Extinction rate of a population with splitting and drift

Each site of an infinite chain is empty (0) or holds a particle (1). Strings of adjacent sites change as follows:
1 → 0 at rate 1
010 → 101 at rate 0.5
01 → 10 at rate 1.5
Bound the gap α above the empty state: the supremum of the rates at which the mean particle number decays exponentially from every finite start.

Bounds are rounded outwards (lower ones down, upper ones up). Percentages come from the printed bounds.

Let [w] count the occurrences of a pattern w, with * for any site, and let a prime denote the expected rate of change. Empty sites can be eliminated, as in [10] = [1] − [11]. Then
[1]′ = −0.5[1] − [11] + 0.5[111]
[11]′ = −3.5[11] + 2.5[1*1] − [111] − 0.5[1*11] − 0.5[11*1] + [1111]
[1*1]′ = 0.5[1] + 0.5[11] − 6[1*1] + 1.5[111] + 2.5[1**1] − 1.5[1*11] + 1.5[11*1] − [1111] − 0.5[1**11] + 0.5[1*111] − 0.5[11**1] + 0.5[111*1]
[111]′ = −4.5[111] + 0.5[1*11] + 2[11*1] − [1111] − [11*11] + [11111]

Lower bounds. These equations need not close. It is enough to find a combination F, at least a multiple of the particle number, with F′ ≤ −γF in every finite configuration; then α ≥ γ.
- F = [1] has F′ = −0.5[1] − [11] + 0.5[111]. On the configurations 1, 11, 101, 111, 1001, 1011, 1101, 1111, −F′/F is 0.50, 1.00, 0.50, 1.00, 0.50, 0.83, 0.83, 1.00. In general −F′ − 0.5F = 0.5[11] + 0.5[011] ≥ 0, so α ≥ 0.5.
- F = 20[1] − 7[11] − 3[1*1] + 3[111] = 13[1] + 4[01] + 3[001] has F′ = −11.5[1] + 3[11] + 0.5[1*1] − [111] − 7.5[1**1] + 9.5[1*11] + 5[11*1] − 7[1111] + 1.5[1**11] − 1.5[1*111] + 1.5[11**1] − 3[11*11] − 1.5[111*1] + 3[11111]. On the configurations 1, 11, 101, 111, 1001, 1011, 1101, 1111, −F′/F is 0.58, 0.61, 0.61, 0.63, 0.76, 0.58, 0.67, 0.64. In general −F′ − 0.57F = 0.5[11] + 1.09[111] + 0.1[0100] + 5.19[1001] + 1.31[1010] + 2.4[1101] + 0.69[00011] + 1.5[01001] + 0.81[10010] ≥ 0, so α ≥ 0.57.

Upper bounds. Ending the process once its particles span more than 3 sites only speeds the decay. The shapes 1, 11, 101, 111 then have the generator G = [[−1.5,0,0.5,0], [2,−3.5,1.5,0], [2,1.5,−6,0], [0,2,1,−4.5]]. The vector f = (21, 28, 17, 21) has −Gf = (23, 30.5, 18, 21.5) ≤ 1.10f, so α ≤ 1.10. Widths 2, 4, 6, 9, 12 with f optimized give 1.50, 0.886, 0.712, 0.636, 0.6167 (the last in 3 s).

An F with F′ ≥ −γF likewise gives α ≤ γ. Linear programs over the patterns up to each length, verified in integers, give:
length | α ≥ | α ≤ | seconds
1 | 0.500 | 1.00 | 0.1
2 | 0.500 | 0.911 | 0.1
3 | 0.578 | 0.782 | 0.2
4 | 0.601 | 0.705 | 0.2
5 | 0.6079 | 0.666 | 0.3
6 | 0.6097 | 0.644 | 0.6
8 | 0.6106 | 0.623 | 9

So 0.6106 ≤ α ≤ 0.6167, a width of 0.99% of the upper bound. Counts of single sites reach 81% of the upper bound.